Anticommuting sets for a compass model in a field on a square with a triangular roof

Each site has a spin ½ with Pauli matrices X, Y, Z, and a string is a product of these. Enclose the lowest eigenvalue E₀ of
  (a) H = −Z₁Z₂ − 4Y₁Y₄ − X₁X₅ − 4Y₂Y₃ − X₂X₅ − X₃X₄ − Y₁ − Y₂ − Y₃ − Y₄ − Y₅
  (b) H = −Z₁Z₂ − Y₁Y₄ − X₁X₅ − Y₂Y₃ − X₂X₅ − X₃X₄ − X₁ − X₂ − X₃ − X₄ − X₅

Bounds are rounded outwards (lower ones down, upper ones up). Percentages come from the rounded numbers as printed.

(a) Giving each term its own lowest eigenvalue, E₀ ≥ −17. These terms anticommute:
  Z₁Z₂ with Y₁Y₄, X₁X₅, Y₂Y₃, X₂X₅, Y₁, Y₂
  Y₁Y₄ with X₁X₅, X₃X₄
  X₁X₅ with Y₁, Y₅
  Y₂Y₃ with X₂X₅, X₃X₄
  X₂X₅ with Y₂, Y₅
  X₃X₄ with Y₃, Y₄
A sum Σ aP of mutually anticommuting strings squares to Σ a², so it is at least −√(Σ a²). Splitting the terms into such groups,
  −Z₁Z₂ − 4Y₂Y₃ − X₂X₅ ≥ −√(1 + 16 + 1) = −3√2
  −X₃X₄ − Y₄ ≥ −√(1 + 1) = −√2
  −4Y₁Y₄ − X₁X₅ ≥ −√(16 + 1) = −√17
  −Y₁ − Y₂ − Y₃ − Y₅ ≥ −4 (term by term)
and E₀ ≥ −4 − 4√2 − √17 ≥ −13.7800.

Putting a = ⟨P⟩ gives Σ⟨P⟩² ≤ 1 on any such set. These inequalities can be added with weights, even where the sets overlap. The weighted sets
  1 × {Y₂Y₃, X₃X₄}
  1 × {X₃X₄, Y₃}
  1 × {X₃X₄, Y₄}
  4 × {Z₁Z₂, Y₁Y₄, X₁X₅}
  1 × {Z₁Z₂, X₁X₅, Y₁}
  3 × {Z₁Z₂, Y₂Y₃, X₂X₅}
  1 × {Z₁Z₂, X₂X₅, Y₂}
  1 × {X₂X₅, Y₅}
add up to 9⟨Z₁Z₂⟩² + 4⟨Y₁Y₄⟩² + 5⟨X₁X₅⟩² + 4⟨Y₂Y₃⟩² + 5⟨X₂X₅⟩² + 3⟨X₃X₄⟩² + ⟨Y₁⟩² + ⟨Y₂⟩² + ⟨Y₃⟩² + ⟨Y₄⟩² + ⟨Y₅⟩² ≤ 13. By Cauchy–Schwarz, with each squared coupling divided by its coefficient in that sum,
  ⟨H⟩² ≤ 13·(1/9 + 16/4 + 1/5 + 16/4 + 1/5 + 1/3 + 1 + 1 + 1 + 1 + 1) = 8099/45,
so E₀ ≥ −13.4156.

For an upper bound, take these blocks side by side (unnormalized, with Z = 1 on ↑):
  |↑↑⟩ + i|↑↓⟩ + i|↓↑⟩ − |↓↓⟩ on sites 1 and 4, with ⟨X₁⟩ = ⟨Z₁⟩ = ⟨X₄⟩ = 0, ⟨Y₁⟩ = ⟨Y₄⟩ = ⟨Y₁Y₄⟩ = 1
  5|↑↑↑⟩ + 6i|↑↑↓⟩ + 5i|↑↓↑⟩ − 6|↑↓↓⟩ + 6i|↓↑↑⟩ − 5|↓↑↓⟩ − 6|↓↓↑⟩ − 5i|↓↓↓⟩ on sites 2, 3 and 5, with ⟨Y₂⟩ = ⟨Y₅⟩ = ⟨Y₂Y₃⟩ = 60/61, ⟨Z₂⟩ = ⟨X₃⟩ = ⟨X₅⟩ = 0, ⟨Y₃⟩ = 1, ⟨X₂X₅⟩ = 11/61
A term's mean is the product of its parts' means in the blocks. This gives ⟨H⟩ = −4 − 4·(60/61) − 11/61 − 1 − 60/61 − 1 − 1 − 60/61 = −798/61 ≤ −13.0819.

Hence −13.4156 ≤ E₀ ≤ −13.0819, a gap of 2.6% of the trial energy's depth below the spectrum's mean (at 0). Numerically (uncertified) E₀ ≈ −13.2637, so the upper bound has 54% of the slack. In the numerical ground state the sets have Σ⟨P⟩² ≈ 0.97, 1.00, 1.00, 0.99, 1.00, 0.99, 1.00, 0.97. Equality in the bound would need, among other things, ⟨X₃X₄⟩ ≈ 0.32, ⟨X₁X₅⟩ ≈ 0.19 and ⟨X₂X₅⟩ ≈ 0.19, where that state has 0.10, 0.16 and 0.16.

(b) Term by term, E₀ ≥ −11. These terms anticommute:
  Z₁Z₂ with Y₁Y₄, X₁X₅, Y₂Y₃, X₂X₅, X₁, X₂
  Y₁Y₄ with X₁X₅, X₃X₄, X₁, X₄
  Y₂Y₃ with X₂X₅, X₃X₄, X₂, X₃
Grouping the terms,
  −Z₁Z₂ − Y₂Y₃ − X₂X₅ ≥ −√(1 + 1 + 1) = −√3
  −Y₁Y₄ − X₁X₅ ≥ −√(1 + 1) = −√2
  −X₁ − X₂ − X₃ − X₄ − X₃X₄ − X₅ ≥ −6 (term by term)
and E₀ ≥ −6 − √2 − √3 ≥ −9.1463.

The weighted sets
  2 × {Z₁Z₂, Y₂Y₃, X₂}
  2 × {Y₂Y₃, X₃}
  1 × {Y₂Y₃, X₃X₄}
  2 × {Z₁Z₂, Y₁Y₄, X₁}
  2 × {Y₁Y₄, X₄}
  1 × {Y₁Y₄, X₃X₄}
  2 × {X₅}
  2 × {Z₁Z₂, Y₁Y₄, X₁X₅}
  2 × {Z₁Z₂, Y₂Y₃, X₂X₅}
add up to 8⟨Z₁Z₂⟩² + 7⟨Y₁Y₄⟩² + 2⟨X₁X₅⟩² + 7⟨Y₂Y₃⟩² + 2⟨X₂X₅⟩² + 2⟨X₃X₄⟩² + 2⟨X₁⟩² + 2⟨X₂⟩² + 2⟨X₃⟩² + 2⟨X₄⟩² + 2⟨X₅⟩² ≤ 16. By Cauchy–Schwarz,
  ⟨H⟩² ≤ 16·(1/8 + 1/7 + 1/2 + 1/7 + 1/2 + 1/2 + 1/2 + 1/2 + 1/2 + 1/2 + 1/2) = 494/7,
so E₀ ≥ −8.4007.

For an upper bound, start from the state with X₁ = X₂ = X₃ = X₄ = X₅ = 1. With c = cos θ and s = sin θ, U = exp(iθG/2) has U†PU = cP + i·sPG if P anticommutes with G. Apply U in turn for
  G = Z₁Y₂, c₁ = 24/25, s₁ = 7/25
  G = Y₂Z₃, c₂ = 40/41, s₂ = −9/41
  G = Y₁Z₄, c₃ = 40/41, s₃ = −9/41
Only products of the fixed strings have nonzero means in the starting state, so ⟨Z₁Z₂⟩ = s₁c₂c₃ = 448/1681, ⟨Y₁Y₄⟩ = −s₃ = 9/41, ⟨X₁X₅⟩ = ⟨X₁⟩ = c₁c₃ = 192/205, ⟨Y₂Y₃⟩ = −s₂ = 9/41, ⟨X₂X₅⟩ = ⟨X₂⟩ = c₁c₂ = 192/205, ⟨X₃X₄⟩ = c₂c₃ = 1600/1681, ⟨X₃⟩ = c₂ = 40/41, ⟨X₄⟩ = c₃ = 40/41, ⟨X₅⟩ = 1. This gives ⟨H⟩ = −448/1681 − 9/41 − 192/205 − 9/41 − 192/205 − 1600/1681 − 192/205 − 192/205 − 40/41 − 40/41 − 1 ≤ −8.3549.

Hence −8.4007 ≤ E₀ ≤ −8.3549, a gap of 0.55% of the trial energy's depth below the spectrum's mean (at 0). Numerically E₀ ≈ −8.3635, so the lower bound has 81% of the slack. In the ground state the sets have Σ⟨P⟩² ≈ 1.00, 1.00, 0.95, 1.00, 1.00, 0.95, 1.00, 1.00, 1.00. Equality in the bound would need, among other things, ⟨Y₁Y₄⟩ ≈ 0.27 and ⟨Y₂Y₃⟩ ≈ 0.27, where that state has 0.24 and 0.24.